The 1sσ level of BLi⁷⁺ at R = 1.5 bohr

An electron in ℝ³ has H = −½Δ − 5/r_A − 3/r_B in atomic units, with A and B fixed 1.5 apart. In ξ = (r_A+r_B)/1.5 and η = (r_B−r_A)/1.5, 1sσ has axial angular momentum m = 0, no node in ξ and no node in η. We enclose the 1sσ eigenvalue E.

Bounds are rounded outwards (lower ones down, upper ones up). Gaps and percentages come from the printed numbers, unless stated otherwise.

At R = 0 the level is the 1s state of charge 8, at −32. At large R, 1sσ becomes A's n = 1 parabolic state with n₁ = 0, n₂ = 0, at −25/2. The multipole series −25/2 − 3/R estimates −14.5000, without proof.

With E = −(8/9)p², 2r_Ar_B(H−E) splits into
X = −∂(ξ²−1)∂ + p²(ξ²−1) − 12ξ on ξ > 1 and Y = −∂(1−η²)∂ + p²(1−η²) − 3η on |η| < 1.
Let α be X's lowest eigenvalue, and β Y's lowest. Both grow with p, and they cancel at the p of 1sσ. So any p and λ with α ≥ λ ≥ −β prove E ≥ −(8/9)p², and the reverse inequalities prove the reverse.

For a lower bound take p = 4.07 and λ = −4.38, and put ν = 12/2p = 600/407 and x = 8.14(ξ−1). Expand in Laguerre functions, f = e^(−x/2) Σ cₖLₖ(x). X is the diagonal 16.28(k+1/2) − ν(ν−1) − 12, plus D†D with D = x d/dx + x/2 − 193/407. D†D is a sum of squares that link neighbouring k. Dropping the squares that reach k ≥ 2 can only lower X + 4.38. It leaves a diagonal tail ≥ 32.3 and this form, exact in the proof and rounded here:
−0.1791c₀² + 16.10c₁² + (0.4742c₀ + c₁)².
Gaussian elimination, here and below on the exact form, gives the pivots 0.0458 (c₀), 12.2 (c₁). Each negative one counts an eigenvalue under λ, and with no negative pivot, α ≥ −4.38.

On series Σ (2l+1)uₗPₗ(η) of Legendre polynomials, Y − 4.38 has the form Σ [(2l+1)(l²+l−7.38)uₗ² + 3(l+1)(uₗ−uₗ₊₁)² + 16.5649(l+1)(l+2)(uₗ−uₗ₊₂)²/(2l+3)]. Dropping the squares that reach l ≥ 6 leaves a tail ≥ 34.62 and this symmetric 6×6 band matrix:
l | diagonal | to l+1 | to l+2 | pivot
0 | 6.663 | −3 | −11.04 | 6.66
1 | 12.74 | −6 | −19.88 | 11.4
2 | 47.54 | −9 | −28.40 | 18.7
3 | 110.0 | −12 | −36.81 | 32.9
4 | 169.0 | −15 | – | 34.3
5 | 300.6 | – | – | 89.2
With no negative pivot, β ≥ 4.38 and E ≥ −(8/9)(4.07)² ≥ −14.73.

For an upper bound keep every square, but set the coefficients with k ≥ 2 or l ≥ 6 to zero, which can only raise α and β. At p = 4.03, λ = −4.42 and ν = 600/403, X + 4.42 gives
−0.2478c₀² + 15.87c₁² + (0.4888c₀ + c₁)² + (−0.5112c₁)²,
which is about −0.0089 at (c₀, c₁) = (1, 0), so α < −4.42. Y − 4.42 gives Σ [(2l+1)(l²+l−7.42)uₗ² + 3(l+1)(uₗ−uₗ₊₁)² + 16.2409(l+1)(l+2)(uₗ−uₗ₊₂)²/(2l+3)], which is about −9.5 at (u₀, u₁, u₂, u₃, u₄, u₅) = (33, 24, 13, 6, 2, 1). So β < 4.42 and E < −14.43.

Keeping N Laguerre and L Legendre terms, and tuning p, gives these bounds on E. The spreads are the distances between the two bounds on α, and on β, at the true p.
N | L | α spread | β spread | lower | upper | gap/(−E) | time
0 | 0 | – | – | −49.0 | none | – | 5 ms
2 | 2 | 0.0002 | 9 | −41.2 | −10.9 | 209% | 7 ms
2 | 4 | 0.0002 | 2 | −19.9 | −14.1 | 40% | 6 ms
2 | 6 | 0.0002 | 0.07 | −14.63 | −14.49 | 0.97% | 7 ms
2 | 8 | 0.0002 | 0.0006 | −14.5087 | −14.5072 | 0.010% | 7 ms
3 | 10 | 1×10⁻⁶ | 2×10⁻⁶ | −14.5073161 | −14.5073103 | 4.0×10⁻⁵% | 7 ms
4 | 12 | 2×10⁻⁸ | 3×10⁻⁹ | −14.507310859 | −14.507310819 | 2.8×10⁻⁷% | 8 ms
The first row, with no squares, solves 2p + 6/p − 36/p² = 15. With long cuts but one whole group of squares omitted, the bound is −37.7 without p²(1−η²) (160% too low), −15.30 without 3(1−η) (5.5% too low) and −14.86 without D†D (2.4% too low). The estimate −14.5000 was 0.050% too high.

Uncertified, the eigenfunctions of X and Y for 1sσ have ⟨ξ⟩ = 1.131, ⟨ξ²⟩ = 1.296, ⟨η⟩ = 0.863 and ⟨η²⟩ = 0.764. So ⟨1/r_A⟩ = (4/3)(1.131 + 0.863)/(1.296 − 0.764) = 5.00, ⟨1/r_B⟩ = (4/3)(1.131 − 0.863)/(1.296 − 0.764) = 0.672. Their unrounded values give ⟨−½Δ⟩ = 12.5 and, by the virial theorem, dE/dR = 1.4.

Changing the number of ξ nodes from 0, cuts that reach a gap of 0.01% before rounding give:
level | ξ, η nodes | p | N | L | E
1sσ | 0, 0 | 4.0 | 2 | 8 | [−14.509, −14.507]
2sσ | 1, 0 | 2.3 | 4 | 7 | [−4.5561, −4.5560]
3sσ | 2, 0 | 1.6 | 5 | 6 | [−2.3411, −2.3409]
4sσ | 3, 0 | 1.3 | 6 | 5 | [−1.4394, −1.4392]
5sσ | 4, 0 | 1.0 | 9 | 5 | [−0.97675, −0.97673]
Written as −64/(2(n−δ)²), their midpoints have the quantum defects δ ≈ −0.485, −0.650, −0.697, −0.715 and −0.724.